Closed-walk bounds for the Γ-matrix Kitaev model on the kagome lattice with bonds across the hexagons, K = (1, 1)

Eight-level systems, each with seven anticommuting Hermitian matrices Γ that square to 1, sit on the infinite kagome lattice with bonds across the hexagons. Its 2D cell has three sites (A1 to A3), and A2(0,1) is A2 shifted by (0,1) cells. Each cell's nine bonds form two symmetry classes:
class 1, K₁ = 1: A1–A2, A1–A2(0,1), A1–A3, A1–A3(−1,1), A2–A3, A2–A3(−1,0) (making a connected net)
class 2, K₂ = 1: A1–A1(1,0), A2–A2(1,−1), A3–A3(0,1) (diameters of the hexagons, making chains)
A site uses a different Γ for each of its bonds in H = Σ K ΓᵢΓⱼ. Bound the ground-state energy per site, e, without assuming a flux sector.

Bounds are rounded outwards (lower ones down, upper ones up), and any percentage after “over” down. Gaps come from the printed bounds.

Kitaev's mapping turns H into free Majorana fermions with conserved bond signs uᵢⱼ = −uⱼᵢ = ±1. For the best signs, e = −⟨|ε|⟩/2, averaged over the eigenvalues ε of Mᵢⱼ = iKuᵢⱼ. Row sums show |ε| ≤ 6. The moments μₙ = ⟨εⁿ⟩ count closed walks, and odd loops cancel against their reverses. Let w₁, w₂ be the mean product of iu around these loops, from −1 (π flux) to 1:
w₁: A1–A3–A2(1,0)–A1(1,0), six squares a cell
w₂: A1–A3–A3(0,1)–A1(1,0), three squares a cell
With ΣK² = 6 at A1,
  μ₂ = 6
  μ₄ = 66 + 16w₁ + 8w₂
  μ₆ = 872 + 480w₁ + 240w₂ + 164v
where −1 ≤ v ≤ 1 averages the 41 further loops a cell that 6 steps can trace.

Cauchy–Schwarz gives e ≥ −√μ₂/2 ≥ −1.2248. An even polynomial that touches t = |ε| from above at 2 and 3 uses more:
  1116 + 583t² − 32t⁴ + t⁶ − 1500t = (t − 2)²(t − 3)²(31 + 10t + t²) ≥ 0.
Averaging gives 1500⟨|ε|⟩ ≤ 3374 − 32w₁ − 16w₂ + 164v, which is at most 3586, at w₁ = −1, w₂ = −1 and v = 1. So e ≥ −1793/1500 > −1.1954.

For a trial sector, take u = 1 along each bond as listed, but −1 on A1(0,1)–A3(0,1), A2(0,1)–A3(0,1), A1(0,1)–A1(1,1), A1(1,0)–A2(1,1), A2(1,0)–A2(2,−1), A1(1,1)–A2(1,2), A1(1,1)–A3(0,2), A2(1,1)–A3(0,1) and A3(1,1)–A3(1,2), repeated by (2,0) and (0,2). Then w₁ = −1/2 and w₂ = 0, and this sector has μ₄ = 58 and μ₆ = 680. Hölder's inequality gives e ≤ −√(μ₂³/μ₄)/2 ≤ −0.9649, and polynomials under |ε| of degree 8 and 60 give −1.0762 and −1.1212. An uncertified band sum is −1.1212.

Any even polynomial above |ε| on [0, 6] bounds e from below once every loop is given its worst flux. A linear program picks one of each degree, and Sturm's theorem checks it. The last two columns describe the uncertified optimum, and like the gap they use the loop relations.
degree | loop types | e ≥ | with loop relations | relative gap to −1.1212 | touches at t | w₁, w₂
2 | 0 | −1.2248 | −1.2248 | 9.2% | 2.4 | –
4 | 2 | −1.2161 | −1.1917 | 6.3% | 2.3, 6.0 | −1, 1
6 | 11 | −1.1946 | −1.1435 | 2.0% | 1.7, 3.6 | −0.33, −0.33
8 | 78 | −1.1946 | −1.1433 | 2.0% | 1.7, 3.6 | −0.33, −0.33
Two loops of type 1 merge into one of type 2, whose sign is their product. That relation requires −2w₁ − w₂ ≤ 1. Without the relations, the optimum at degree 4 has w₁ = −1 and w₂ = −1, which makes the left side 3.

The best lower bound is the table's entry for degree 8 with loop relations, from a separate polynomial that isn't printed. So −1.1433 ≤ e ≤ −1.1212. At degree 8 with the loop relations, w₁ ≥ 0.23 would force e ≥ −1.1210, so over 38% of those squares have π flux. The 0.0221 between the bounds is too wide for this energy argument to fix the sign of w₁ or w₂.